A particle in a convex pentagon

The vertices are A(0, 0), B(6, 0), C(7, 1), D(6, 3) and E(0, 3). Bound the lowest eigenvalue λ of the continuum −∇² with hard walls.

Bounds are rounded outwards (lower ones down, upper ones up), and mean energies are rounded up. Gaps and errors come from the printed bounds.

Each side has a linear function d that vanishes on it, and a point's distance from it is d/|∇d|.

side | function | length | value at (3, 3/2) | length/distance
AB | d₁ = y | 6 | 3/2 | 4
BC | d₂ = y + 6 − x | √2 | 9/2 | 4/9
CD | d₃ = 15 − 2x − y | √5 | 15/2 | 2/3
DE | d₄ = 3 − y | 6 | 3/2 | 4
EA | d₅ = x | 3 | 3 | 1

The area is S = 19.5, the perimeter P = 18.6503, and the last column adds up to Q = 10.111. As d₁ + d₄ = 3, the inradius is R ≤ 3/(1 + 1) ≤ 1.500. With j = 2.4048255… the first zero of J₀, the classical inequalities for convex regions give:

name | inequality | bound
Hersch | λ ≥ (π/2R)² | 1.096
Makai | λ ≥ (πP/4S)² | 0.5642
Faber–Krahn | λ ≥ πj²/S | 0.9317
Pólya–Szegő | λ ≤ j²Q/2S | 1.500
Pólya | λ ≤ (πP/2S)² | 2.258

Next, |∇ψ|² = (∂yψ)² + (∂xψ)². The longest chords in these directions are 3×(0, 1) (between E and A) and 7×(1, 0) (between C and (0, 1)). On a chord t×v, the squared derivative along v costs at least π²/t², so λ ≥ π²(1/9 + 1/49) ≥ 1.298.

Barta's bound is the infimum of −∇²φ/φ for a positive φ. With φ = d₁ d₃^0.3 d₄^0.9 d₅^0.8 that ratio is

1.05/d₃² + 0.09/d₄² + 0.16/d₅² + 0.6/(d₁d₃) + 1.8/(d₁d₄) − 0.54/(d₃d₄) + 0.96/(d₃d₅).

Exact Bernstein coefficients on 21 triangles show it to be at least 0.922. At (3.1, 1.5), where d = (1.5, 4.4, 7.3, 1.5, 3.1), it is 0.9243. This bound is below Hersch's.

Crouzeix–Raviart elements prove λ₂ ≥ 1.99, so Temple's bound is mean − variance/(1.99 − mean). The trial states are d₁d₂d₃d₄d₅ times a polynomial. The mean energy and variance below belong to the polynomial that is best for Temple, and Rayleigh's upper bound has its own.

degree | terms | mean | variance | Temple | Rayleigh | gap/Rayleigh | time
0 | 1 | 1.400 | 0.266 | 0.949 | 1.400 | 32% | 7 ms
1 | 3 | 1.345 | 0.134 | 1.137 | 1.340 | 15% | 7 ms
2 | 6 | 1.409 | 0.0727 | 1.283 | 1.331 | 3.6% | 9 ms
4 | 15 | 1.4489 | 0.0699 | 1.3197 | 1.3278 | 0.61% | 20 ms
6 | 28 | 1.4460 | 0.0684 | 1.3202 | 1.3269 | 0.50% | 20 ms
8 | 45 | 1.4378 | 0.0647 | 1.3206 | 1.32660 | 0.45% | 40 ms

Lehmann–Goerisch with 456 quintic finite-element functions gives 1.326443 ≤ λ ≤ 1.326445. Measured from the latter, Temple's error at degree 8 is about 38 times Rayleigh's. At B, with 135.0°, ψ grows as r^1.33, but these polynomials as r².